Bazley's bounds for two fermions on a ring, with van der Waals repulsion

Two spin-polarized fermions on a ring have H = ½(p₁² + p₂²) + V, with V = 50/r⁶ along the chord r, for unit radius. E is the lowest level with total angular momentum 1.

Bounds are rounded outwards (lower ones down, upper ones up). Gaps come from the printed numbers.

Write the state as f(r) times the free state with momenta 0 and 1. On f, H = 1/2 + K + V, and means ⟨…⟩ have the weight r²/(4 − r²)^(1/2) on [0, 2]. Here Krᵏ = ¼k(k + 2) rᵏ − k(k + 1) rᵏ⁻², so Kr² = −6 + 2r². ⟨Krᵏ⟩ = 0 gives ⟨r²⟩ = 3, ⟨r⁴⟩ = 10, ⟨r⁶⟩ = 35, ⟨r⁸⟩ = 126 and ⟨r¹⁰⟩ = 462.

K has eigenfunctions f₀ = 1 and f₁ = 1 − (1/3)r², at 0 and 2, and ⟨f₁²⟩ = ⟨1 − (2/3)r² + (1/9)r⁴⟩ = 1 − 2 + 10/9 = 1/9. If P projects on the first n, Schwarz's inequality gives Bazley's V ≥ P(PV⁻¹P)⁻¹P. K plus this smaller operator is an n × n matrix with all other levels untouched, so its levels are lower bounds. V⁻¹ = r⁶/50 needs
⟨f₀|r⁶|f₀⟩ = ⟨r⁶⟩ = 35
⟨f₀|r⁶|f₁⟩ = ⟨r⁶ − (1/3)r⁸⟩ = 35 − 42 = −7
⟨f₁|r⁶|f₁⟩ = ⟨r⁶ − (2/3)r⁸ + (1/9)r¹⁰⟩ = 35 − 84 + 154/3 = 7/3.
Normalized, V⁻¹ ≈ [[0.7000, −0.4200], [−0.4200, 0.4200]], which is inverted before rounding.
n = 1 gives the level 50/35 ≈ 1.429 < 2, so E − 1/2 ≥ 1.428.
For n = 2, inverting and adding K gives [[3.571, 3.571], [3.571, 7.952]], with lowest eigenvalue 5.7615 − √(2.1905² + 3.571²) ≈ 1.572 < 6, so E − 1/2 ≥ 1.572.

Against the weight's r², ⟨r⁻⁶⟩ diverges, so first-order theory gives no upper bound. Here are the bounds on E − 1/2, with gaps relative to V's shift of this level, about 1.61.
n | lower | below the final upper bound
1 | 1.428 | 12%
2 | 1.572 | 2.6%
4 | 1.61352 | 0.056%
8 | 1.6144194 | 0.00052%
16 | 1.614427723 | 3.0×10⁻⁶%
32 | 1.614427740 | 1.9×10⁻⁶%
Inner projections and Rayleigh–Ritz on 16 powers of r, odd ones included and the trial ones starting at r² (0.12 s), give 1.614427719 ≤ E − 1/2 ≤ 1.614427771. Altogether 2.114427740 ≤ E ≤ 2.114427771.